# Superexchange as a rigorous lower bound: one C–C π bond and one C–H σ bond of cyclopentadienone with its C6–H10 bond stretched to 1.75 Å

Cyclopentadienone (C₅H₄O, SMILES O=C1C=CC=C1, with its heavy atoms numbered from the left), with its C6–H10 bond stretched from 1.07 to 1.75 Å. Bond lengths in Å: C5–C6 1.33. We keep 4 electrons in 4 atom-centred combinations of RHF/6-31G* orbitals, and freeze the other 38. They are 1 = p(C5), 2 = p(C6), 3 = sp(C6→H10), 4 = s(H10). Only the Coulomb integrals (pp|qq) and the larger exchange integrals (pq|pq) are kept, and the mean field of the others is included in h.

H = Σ h_pq E_pq + ½ Σ (pq|rs) (E_pq E_rs − δ_qr E_ps), where E_pq = a†_p↑ a_q↑ + a†_p↓ a_q↓. It is defined by these rounded integrals, in units of 10 millihartree, with h_pq = h_qp and (pq|rs) = (qp|rs) = (rs|pq). Any others are zero.
h11 = −121, h22 = −156, h33 = −172, h44 = −129, h12 = −17, h34 = −17
(11|11) = 60, (11|22) = 33, (11|33) = 30, (11|44) = 19, (22|22) = 60, (22|33) = 56, (22|44) = 28, (33|33) = 71, (33|44) = 36, (44|44) = 68
(23|23) = 5

Proved bounds are rounded outwards, and the gaps between them come from the printed numbers. Means, estimates and other approximate numbers below are rounded one at a time, so a list of them can miss its exact total in the last digit, and one that shows as zero may just be small. The bounds and gains that are used to compare choices come from unrounded coefficients, so a proof with rounded ones can differ from them. Choices that are combined are tuned again together, so their gains do not simply add.

The aim is to bound the lowest energy E of 4 electrons from below, starting from the limit of weak hopping. Write n_p = E_pp, T_pq = E_pq + E_qp and S_p for the spin in orbital p, with numbers in place of subscripts, as in T12.

## Charges, spins and hops

An exchange integral K = (pq|pq) contributes −2K S_p·S_q − ½ K n_p n_q, and also moves a pair between the occupations (n_p, n_q) = (2, 0) and (0, 2) with the amplitude K. Adding K to the energy of each of those two makes that pair hopping a square. Dropping these squares leaves
H ≥ D − 17 T12 − 17 T34 − 10 S2·S3,
where D depends only on the occupations. It is Σ h_pp n_p, plus (pp|pp) for each doubly occupied orbital, plus ((pp|qq) − ½ K) n_p n_q for each p < q, less K where they hold (2, 0) or (0, 2).

Writing the occupations of orbitals 1 to 4 in a row, D is lowest for 1111, where it is −378.5. If the hops t T_pq between two singly occupied orbitals lead to occupations that are higher by Δ and Δ′, second-order perturbation theory lowers their singlet by J ≈ 2t²/Δ + 2t²/Δ′. That is Anderson's superexchange, which is an estimate and not a bound.

| hop | t | rise in D | estimated J |
| --- | --- | --- | --- |
| T12 | −17 | 29.5 (to 2011), 24.5 (to 0211) | 43.19 |
| T34 | −17 | 28.5 (to 1120), 38.5 (to 1102) | 35.29 |

## A trial state

H is small enough to diagonalize numerically, so we use the ground state to choose the total spin and up to six ways to pair the spins. Start from a spin state Φ with the occupations 1111, creating the electrons in the order of their orbitals. A bracket [pq] means that the spins of p and q are ↑↓ − ↓↑. Then mix in the hops, with amplitudes that are tuned between 0 and twice the estimate −t/Δ, and rounded:
Φ = 5[12][34] + [13][24]
X = 0.39 E12 + 0.42 E21 + 0.41 E34 + 0.34 E43
ψ = (1 + X + X²/2) Φ
Summing exactly over its determinants gives, for the main couplings and hops,
⟨S1·S2⟩ ≈ −0.56, ⟨S2·S3⟩ ≈ 0.05, ⟨S3·S4⟩ ≈ −0.58
⟨T12⟩ ≈ 1.68, ⟨T34⟩ ≈ 1.62
The hops contribute −55.958 to its energy and the rest of H −365.115, both rounded up, so E ≤ −421.07.

## Completing the square on each hop

When orbitals p and q hold two electrons, T_pq connects only their singlet |s⟩ to |20⟩ and |02⟩, each with the amplitude √2. For any α, α′ > 0 take the vectors x = α|20⟩ + √2 t|s⟩ and y = α′|02⟩ + √2 t|s⟩. The nonnegative operator xx†/α + yy†/α′ is then that part of t T_pq, plus α|20⟩⟨20| + α′|02⟩⟨02| + J|s⟩⟨s|. When they hold one or three electrons, T_pq has the eigenvalues ±1, so t T_pq + |t| ≥ 0. Altogether,
t T_pq ≥ −F(n_p, n_q) − J |s⟩⟨s|, with J = 2t²/α + 2t²/α′,
where F(2, 0) = α, F(0, 2) = α′, F = |t| when n_p + n_q is odd, and F = 0 otherwise. On singly occupied orbitals |s⟩⟨s| = ¼ − S_p·S_q.

A larger α gives a smaller J, but it is taken from the energy of the ionic occupations, which mustn't sink below the rest. So α can be about Δ, less |t| for each other hop that the transfer leaves with an odd number of electrons, plus the spin energy that the transfer destroys. Occupations with two transfers limit the sum of two α, and at a fixed sum, Σ t²/α is least with each α in proportion to |t|. These values were tuned numerically, and each J is rounded up. To allow for rounding, the tuning for a proof keeps 1.5 millihartree to spare on all the occupations but those of Φ.

| hop | Σ of the sizes of the other hops at its ends | α | α′ | J |
| --- | --- | --- | --- | --- |
| T12 | 0 | 44 | 47 | 25.44 |
| T34 | 0 | 44 | 47 | 25.44 |

Now H is at least D − Σ F plus spin terms. These are −J/4 for each hop whose orbitals are both singly occupied, and the Heisenberg model
25.44 S1·S2 − 10 S2·S3 + 25.44 S3·S4

## Bounding the spins

Each S_p·S_q lies between −¾ and ¼, which gives about −40.66. But a spin can't satisfy all its couplings at once, so split the model into clusters and bound each whole. Three spins with the couplings a, b and c have their lowest doublet at −(a + b + c)/4 − ½ √(a² + b² + c² − ab − bc − ca), because adding (a + b + c)/4 leaves an operator whose square is constant on doublets. The formula for three spins also gives the lowest singlet of four spins, with a, b, c = J12 + J34, J13 + J24, J14 + J23 in terms of their couplings. Every level of four spins that isn't a singlet appears among the four states with one spin down.

- 25.44 S1·S2 − 10 S2·S3 + 25.44 S3·S4 has a, b, c = 50.88, 0, −10, so the lowest singlet is near −38.49, the lowest state with one spin down near −15.22 and the state with all spins up near 10.22. It is at least −38.5.

With −J/4 for each hop between lone spins, summed and rounded down, the spin terms in 1111 are at least −38.5 − 12.72 = −51.22.

## Checking the occupations

An empty or doubly occupied orbital has no spin, so it drops out of its clusters, and what is left of each is bounded in the same way, rounding down. What remains is a classical problem: to find the lowest total among the 19 ways to occupy the orbitals. The closest contenders are these.

| occupations | D − D(1111) | Σ F | spin terms, at least | total |
| --- | --- | --- | --- | --- |
| 1111 | 0 | 0 | −51.22 | −51.22 |
| 0211 | 24.5 | 47 | −25.44 | −47.94 |
| 2020 | 38.5 | 88 | 0 | −49.5 |
| 0202 | 43.5 | 94 | 0 | −50.5 |

The other 15 have totals of at least −40.94. Hence E ≥ −378.5 − 51.22 = −429.72.

The lower bound is at most 8.65 below the upper bound. Evaluating each nonnegative part in ψ shows where that slack lies.

| part | slack |
| --- | --- |
| the squares for T12 | 1.74 |
| the squares for T34 | 2.25 |
| the squares for pair hopping | 0.22 |
| the bounds on the spin terms | 0.02 |
| occupations whose total isn't the lowest | 4.42 |

## Letting α depend on the other orbitals

A transfer can cost much less once other electrons have moved, and a single α has to respect the cheapest case. The least rise in D for each of the main hops between lone spins, first from 1111 and then from any occupations with one electron at each of its ends, is: T12, 24.5 and 5; T34, 28.5 and 9.

The other orbitals' occupations commute with T_pq, so its squares may depend on them. When they differ from those in 1111, use other values β and β′ in place of α and α′. The singlet then costs 2t²/β + 2t²/β′, and any excess over J, rounded up, becomes F(1, 1).

With everything optimized again and nothing rounded, the bound would be about −429.26 without any β. From there, using β for one hop would gain (computed, not proved): T12, 3.94; T34, 3.95. Doing it for all of these would gain 4.17. A hop can help with others though not alone, so start from all of them, and leave out each in turn, smallest gain first, if nine tenths of that total remains. Do it for T34.

| hop | α | α′ | J | β, β′ and F(1, 1) |
| --- | --- | --- | --- | --- |
| T12 | 48 | 43 | 25.49 | none |
| T34 | 49 | 59 | 21.6 | 36, 46, 7.03 |

The clusters become
- 25.49 S1·S2 − 10 S2·S3 + 21.6 S3·S4 has a, b, c = 47.09, 0, −10, so the lowest singlet is near −35.68, the lowest state with one spin down near −15.04 and the state with all spins up near 9.27. It is at least −35.68.

With −J/4 for each hop between lone spins, summed and rounded down, the spin terms in 1111 are at least −35.68 − 11.78 = −47.46.

| occupations | D − D(1111) | Σ F | spin terms, at least | total |
| --- | --- | --- | --- | --- |
| 1111 | 0 | 0 | −47.46 | −47.46 |
| 0211 | 24.5 | 50.03 | −21.6 | −47.13 |
| 1120 | 28.5 | 49 | −25.5 | −46 |
| 2011 | 29.5 | 55.03 | −21.6 | −47.13 |
| 1102 | 38.5 | 59 | −25.5 | −46 |
| 2020 | 38.5 | 84 | 0 | −45.5 |
| 0202 | 43.5 | 89 | 0 | −45.5 |

The other 12 have totals of at least −32.5. Hence E ≥ −378.5 − 47.46 = −425.96.

The lower bound is at most 4.89 below the upper bound. Evaluating each nonnegative part in ψ shows where that slack lies.

| part | slack |
| --- | --- |
| the squares for T12 | 1.71 |
| the squares for T34 | 0.99 |
| the squares for pair hopping | 0.22 |
| the bounds on the spin terms | 0.02 |
| occupations whose total isn't the lowest | 1.95 |

## Result

So −425.96 ≤ E ≤ −421.07 is proved for this Hamiltonian. The window is 4.89 wide (about 49 millihartree). Diagonalizing in floating point gives E ≈ −423.26, which isn't part of the proof.

# The same method for one C–C π bond and one C–H σ bond of cyclopentadienone with its C6–H10 bond stretched to 2.50 Å

Cyclopentadienone (C₅H₄O, SMILES O=C1C=CC=C1, with its heavy atoms numbered from the left), with its C6–H10 bond stretched from 1.07 to 2.50 Å. Bond lengths in Å: C5–C6 1.33. We keep 4 electrons in 4 atom-centred combinations of RHF/6-31G* orbitals, and freeze the other 38. They are 1 = p(C5), 2 = p(C6), 3 = sp(C6→H10), 4 = s(H10). Only the Coulomb integrals (pp|qq) and the larger exchange integrals (pq|pq) are kept, and the mean field of the others is included in h.

H = Σ h_pq E_pq + ½ Σ (pq|rs) (E_pq E_rs − δ_qr E_ps), where E_pq = a†_p↑ a_q↑ + a†_p↓ a_q↓. It is defined by these rounded integrals, in units of 10 millihartree, with h_pq = h_qp and (pq|rs) = (qp|rs) = (rs|pq). Any others are zero.
h11 = −117, h22 = −147, h33 = −156, h44 = −110, h12 = −17, h34 = −8
(11|11) = 60, (11|22) = 33, (11|33) = 30, (11|44) = 16, (22|22) = 60, (22|33) = 53, (22|44) = 21, (33|33) = 64, (33|44) = 26, (44|44) = 61
(23|23) = 4

The aim is to bound the lowest energy E of 4 electrons from below, starting from the limit of weak hopping.

## Charges, spins and hops

An exchange integral K = (pq|pq) contributes −2K S_p·S_q − ½ K n_p n_q, and also moves a pair between the occupations (n_p, n_q) = (2, 0) and (0, 2) with the amplitude K. Adding K to the energy of each of those two makes that pair hopping a square. Dropping these squares leaves
H ≥ D − 17 T12 − 8 T34 − 8 S2·S3,
where D depends only on the occupations. It is Σ h_pp n_p, plus (pp|pp) for each doubly occupied orbital, plus ((pp|qq) − ½ K) n_p n_q for each p < q, less K where they hold (2, 0) or (0, 2).

Writing the occupations of orbitals 1 to 4 in a row, D is lowest for 1111, where it is −353.

| hop | t | rise in D | estimated J |
| --- | --- | --- | --- |
| T12 | −17 | 31 (to 2011), 23 (to 0211) | 43.78 |
| T34 | −8 | 36 (to 1120), 37 (to 1102) | 7.02 |

## A trial state

H is small enough to diagonalize numerically, so we use the ground state to choose the total spin and up to six ways to pair the spins. Start from a spin state Φ with the occupations 1111, creating the electrons in the order of their orbitals. A bracket [pq] means that the spins of p and q are ↑↓ − ↓↑. Then mix in the hops, with amplitudes that are tuned between 0 and twice the estimate −t/Δ, and rounded:
Φ = 5[12][34] + [13][24]
X = 0.4 E12 + 0.48 E21 + 0.22 E34 + 0.22 E43
ψ = (1 + X + X²/2) Φ
Summing exactly over its determinants gives, for the main couplings and hops,
⟨S1·S2⟩ ≈ −0.53, ⟨S2·S3⟩ ≈ 0.06, ⟨S3·S4⟩ ≈ −0.67
⟨T12⟩ ≈ 1.76, ⟨T34⟩ ≈ 1.19
The hops contribute −39.49 to its energy and the rest of H −342.36, both rounded up, so E ≤ −381.85.

## Completing the square on each hop

These values were tuned numerically, and each J is rounded up.

| hop | Σ of the sizes of the other hops at its ends | α | α′ | J |
| --- | --- | --- | --- | --- |
| T12 | 0 | 53 | 46 | 23.48 |
| T34 | 0 | 26 | 26 | 9.85 |

Now H is at least D − Σ F plus spin terms. These are −J/4 for each hop whose orbitals are both singly occupied, and the Heisenberg model
23.48 S1·S2 − 8 S2·S3 + 9.85 S3·S4

## Bounding the spins

Each S_p·S_q lies between −¾ and ¼, which gives about −27.00. But a spin can't satisfy all its couplings at once, so split the model into clusters and bound each whole.

- 23.48 S1·S2 − 8 S2·S3 + 9.85 S3·S4 has a, b, c = 33.33, 0, −8, so the lowest singlet is near −25.32, the lowest state with one spin down near −15.66 and the state with all spins up near 6.33. It is at least −25.32.

With −J/4 for each hop between lone spins, summed and rounded down, the spin terms in 1111 are at least −25.32 − 8.34 = −33.66.

## Checking the occupations

What remains is a classical problem: to find the lowest total among the 19 ways to occupy the orbitals. The closest contenders are these.

| occupations | D − D(1111) | Σ F | spin terms, at least | total |
| --- | --- | --- | --- | --- |
| 1111 | 0 | 0 | −33.66 | −33.66 |
| 0211 | 23 | 46 | −9.86 | −32.86 |
| 2011 | 31 | 53 | −9.86 | −31.86 |
| 0202 | 40 | 72 | 0 | −32 |
| 2020 | 47 | 79 | 0 | −32 |

The other 14 have totals of at least −23. Hence E ≥ −353 − 33.66 = −386.66.

The lower bound is at most 4.81 below the upper bound.

| part | slack |
| --- | --- |
| the squares for T12 | 0.41 |
| the squares for T34 | 1.92 |
| the squares for pair hopping | 0.09 |
| the bounds on the spin terms | 0.01 |
| occupations whose total isn't the lowest | 2.37 |
| rounding of the total and of the rows above | 0.01 |

## Letting α depend on the other orbitals

The least rise in D for each of the main hops between lone spins, first from 1111 and then from any occupations with one electron at each of its ends, is: T12, 23 and 3; T34, 36 and 16.

The other orbitals' occupations commute with T_pq, so its squares may depend on them. When they differ from those in 1111, use other values β and β′ in place of α and α′.

With everything optimized again and nothing rounded, the bound would be about −386.16 without any β. From there, using β for one hop would gain (computed, not proved): T12, 2.65; T34, 2.52. Doing it for all of these would gain 2.74. A hop can help with others though not alone, so start from all of them, and leave out each in turn, smallest gain first, if nine tenths of that total remains. Do it for T12.

| hop | α | α′ | J | β, β′ and F(1, 1) |
| --- | --- | --- | --- | --- |
| T12 | 54 | 46 | 23.27 | 41, 33, 8.35 |
| T34 | 35 | 36 | 7.22 | none |

The clusters become
- 23.27 S1·S2 − 8 S2·S3 + 7.22 S3·S4 has a, b, c = 30.49, 0, −8, so the lowest singlet is near −23.21, the lowest state with one spin down near −16.13 and the state with all spins up near 5.62. It is at least −23.22.

With −J/4 for each hop between lone spins, summed and rounded down, the spin terms in 1111 are at least −23.22 − 7.63 = −30.85.

| occupations | D − D(1111) | Σ F | spin terms, at least | total |
| --- | --- | --- | --- | --- |
| 1111 | 0 | 0 | −30.85 | −30.85 |
| 0211 | 23 | 46 | −7.23 | −30.23 |
| 2011 | 31 | 54 | −7.23 | −30.23 |
| 1120 | 36 | 43.35 | −23.28 | −30.63 |
| 1102 | 37 | 44.35 | −23.28 | −30.63 |
| 0202 | 40 | 69 | 0 | −29 |
| 2020 | 47 | 76 | 0 | −29 |

The other 12 have totals of at least −23. Hence E ≥ −353 − 30.85 = −383.85.

The lower bound is at most 2.00 below the upper bound.

| part | slack |
| --- | --- |
| the squares for T12 | 0.27 |
| the squares for T34 | 0.56 |
| the squares for pair hopping | 0.09 |
| the bounds on the spin terms | 0.01 |
| occupations whose total isn't the lowest | 1.06 |
| rounding of the total and of the rows above | 0.01 |

## Result

So −383.85 ≤ E ≤ −381.85 is proved for this Hamiltonian. The window is 2.00 wide (about 20 millihartree). Diagonalizing in floating point gives E ≈ −382.53, which isn't part of the proof.

# The same method for the π electrons of thioacrolein

Thioacrolein (C₃H₄S, SMILES C=CC=S, with its heavy atoms numbered from the left). Bond lengths in Å: C1–C2 1.34; C3–S 1.63. We keep 4 electrons in 4 atom-centred combinations of RHF/6-31G orbitals, and freeze the other 34. They are 1 = p(C1), 2 = p(C2), 3 = p(C3), 4 = p(S). Only the Coulomb integrals (pp|qq) are kept, and the mean field of the others is included in h.

H = Σ h_pq E_pq + ½ Σ (pq|rs) (E_pq E_rs − δ_qr E_ps), where E_pq = a†_p↑ a_q↑ + a†_p↓ a_q↓. It is defined by these rounded integrals, in millihartree, with h_pq = h_qp and (pq|rs) = (qp|rs) = (rs|pq). Any others are zero.
h11 = −1023, h22 = −1191, h33 = −1205, h44 = −1056, h12 = −149, h13 = 11, h14 = 3, h23 = −128, h24 = 7, h34 = −110
(11|11) = 609, (11|22) = 331, (11|33) = 204, (11|44) = 130, (22|22) = 631, (22|33) = 317, (22|44) = 185, (33|33) = 628, (33|44) = 280, (44|44) = 479

The aim is to bound the lowest energy E of 4 electrons from below, starting from the limit of weak hopping.

## Charges, spins and hops

H = D − 149 T12 + 11 T13 + 3 T14 − 128 T23 + 7 T24 − 110 T34,
where D depends only on the occupations. It is Σ h_pp n_p, plus (pp|pp) for each doubly occupied orbital, plus (pp|qq) n_p n_q for each p < q.

Writing the occupations of orbitals 1 to 4 in a row, D is lowest for 1111, where it is −3028.

| hop | t | rise in D | estimated J |
| --- | --- | --- | --- |
| T12 | −149 | 278 (to 2011), 300 (to 0211) | 307.7 |
| T13 | 11 | 451 (to 2101), 378 (to 0121) | 1.2 |
| T14 | 3 | 582 (to 2110), 246 (to 0112) | 0.1 |
| T23 | −128 | 360 (to 1201), 265 (to 1021) | 214.7 |
| T24 | 7 | 549 (to 1210), 191 (to 1012) | 0.7 |
| T34 | −110 | 405 (to 1120), 142 (to 1102) | 230.2 |

## A trial state

H is small enough to diagonalize numerically, so we use the ground state to choose the total spin and up to six ways to pair the spins. Start from a spin state Φ with the occupations 1111, creating the electrons in the order of their orbitals. A bracket [pq] means that the spins of p and q are ↑↓ − ↓↑. Then mix in the hops, with amplitudes that are tuned between 0 and twice the estimate −t/Δ, and rounded:
Φ = 5[12][34] − [13][24]
X = 0.36 E12 + 0.38 E21 − 0.05 E13 − 0.01 E14 − 0.02 E41 + 0.27 E23 + 0.36 E32 − 0.07 E42 + 0.22 E34 + 0.49 E43
ψ = (1 + X + X²/2) Φ
Summing exactly over its determinants gives, for the main couplings and hops,
⟨S1·S2⟩ ≈ −0.52, ⟨S2·S3⟩ ≈ −0.11, ⟨S3·S4⟩ ≈ −0.52
⟨T12⟩ ≈ 1.53, ⟨T23⟩ ≈ 0.61, ⟨T34⟩ ≈ 1.45
The hops contribute −466.2 to its energy and the rest of H −2908.0, both rounded up, so E ≤ −3374.2.

## Completing the square on each hop

These values were tuned numerically, and each J is rounded up.

| hop | Σ of the sizes of the other hops at its ends | α | α′ | J |
| --- | --- | --- | --- | --- |
| T12 | 149 | 447 | 362 | 222 |
| T13 | 390 | 158 | 332 | 2.3 |
| T14 | 277 | 7.3 | 5.7 | 5.7 |
| T23 | 277 | 245 | 314 | 238.2 |
| T24 | 390 | 211 | 101 | 1.5 |
| T34 | 149 | 340 | 255 | 166.1 |

Now H is at least D − Σ F plus spin terms. These are −J/4 for each hop whose orbitals are both singly occupied, and the Heisenberg model
222 S1·S2 + 2.3 S1·S3 + 5.7 S1·S4 + 238.2 S2·S3 + 1.5 S2·S4 + 166.1 S3·S4

## Bounding the spins

Each S_p·S_q lies between −¾ and ¼, which gives about −476.9. But a spin can't satisfy all its couplings at once, so split the model into clusters and bound each whole.

- 222 S1·S2 + 2.3 S1·S3 + 5.7 S1·S4 + 238.2 S2·S3 + 1.5 S2·S4 + 166.1 S3·S4 has a, b, c = 388.1, 3.8, 243.9, so the lowest singlet is near −327.1, the lowest state with one spin down near −215.3 and the state with all spins up near 159.0. It is at least −327.1.

With −J/4 for each hop between lone spins, summed and rounded down, the spin terms in 1111 are at least −327.1 − 159 = −486.1.

## Checking the occupations

What remains is a classical problem: to find the lowest total among the 19 ways to occupy the orbitals. The closest contenders are these.

| occupations | D − D(1111) | Σ F | spin terms, at least | total |
| --- | --- | --- | --- | --- |
| 1111 | 0 | 0 | −486.1 | −486.1 |
| 1102 | 142 | 404 | −222 | −484 |
| 2011 | 278 | 596 | −166.2 | −484.2 |
| 0202 | 384 | 867.7 | 0 | −483.7 |
| 2002 | 478 | 961 | 0 | −483 |
| 2020 | 625 | 1108.3 | 0 | −483.3 |
| 0220 | 763 | 1245 | 0 | −482 |

The other 12 have totals of at least −377.2. Hence E ≥ −3028 − 486.1 = −3514.1.

The lower bound is at most 139.9 below the upper bound.

| part | slack |
| --- | --- |
| the squares for T12 | 20.5 |
| the squares for T23 | 42.8 |
| the squares for T34 | 20.0 |
| the squares for the weaker hops | 24.3 |
| the bounds on the spin terms | 3.9 |
| occupations whose total isn't the lowest | 28.3 |
| rounding of the total and of the rows above | 0.1 |

## Letting α depend on the other orbitals

The least rise in D for each of the main hops between lone spins, first from 1111 and then from any occupations with one electron at each of its ends, is: T12, 278 and 220; T13, 378 and 214; T14, 246 and 24; T23, 265 and 43; T24, 191 and 27; T34, 142 and 84.

The other orbitals' occupations commute with T_pq, so its squares may depend on them. When they differ from those in 1111, use other values β and β′ in place of α and α′.

With everything optimized again and nothing rounded, the bound would be about −3513.1 without any β. From there, using β for one hop would gain (computed, not proved): T12, 17.9; T13, 0.0; T14, 4.0; T23, 51.1; T24, 0.0; T34, 21.2. Doing it for all of these would gain 51.3. A hop can help with others though not alone, so start from all of them, and leave out each in turn, smallest gain first, if nine tenths of that total remains. Do it for T23.

| hop | α | α′ | J | β, β′ and F(1, 1) |
| --- | --- | --- | --- | --- |
| T12 | 394 | 416 | 219.5 | none |
| T13 | 189 | 189 | 2.6 | none |
| T14 | 25 | 19 | 1.7 | none |
| T23 | 515 | 420 | 141.7 | 174, 167, 242.9 |
| T24 | 120 | 120 | 1.7 | none |
| T34 | 470 | 207 | 168.4 | none |

The clusters become
- 219.5 S1·S2 + 2.6 S1·S3 + 1.7 S1·S4 + 141.7 S2·S3 + 1.7 S2·S4 + 168.4 S3·S4 has a, b, c = 387.9, 4.3, 143.4, so the lowest singlet is near −302.1, the lowest state with one spin down near −160.5 and the state with all spins up near 133.9. It is at least −302.1.

With −J/4 for each hop between lone spins, summed and rounded down, the spin terms in 1111 are at least −302.1 − 133.9 = −436.

| occupations | D − D(1111) | Σ F | spin terms, at least | total |
| --- | --- | --- | --- | --- |
| 1111 | 0 | 0 | −436 | −436 |
| 1102 | 142 | 356 | −219.6 | −433.6 |
| 0112 | 246 | 538.9 | −141.8 | −434.7 |
| 1021 | 265 | 697 | −1.8 | −433.8 |
| 2011 | 278 | 543 | −168.4 | −433.4 |
| 0211 | 300 | 565 | −168.4 | −433.4 |
| 1201 | 360 | 792 | −1.8 | −433.8 |
| 0202 | 384 | 816 | 0 | −432 |
| 1120 | 405 | 619 | −219.6 | −433.6 |
| 2002 | 478 | 910 | 0 | −432 |

The other 9 have totals of at least −432. Hence E ≥ −3028 − 436 = −3464.

The lower bound is at most 89.8 below the upper bound.

| part | slack |
| --- | --- |
| the squares for T12 | 19.5 |
| the squares for T23 | 22.9 |
| the squares for T34 | 17.9 |
| the squares for the weaker hops | 23.0 |
| the bounds on the spin terms | 0.1 |
| occupations whose total isn't the lowest | 6.4 |

## Result

So −3464.0 ≤ E ≤ −3374.2 is proved for this Hamiltonian. The window is 89.8 millihartree wide. Diagonalizing in floating point gives E ≈ −3393.2, which isn't part of the proof.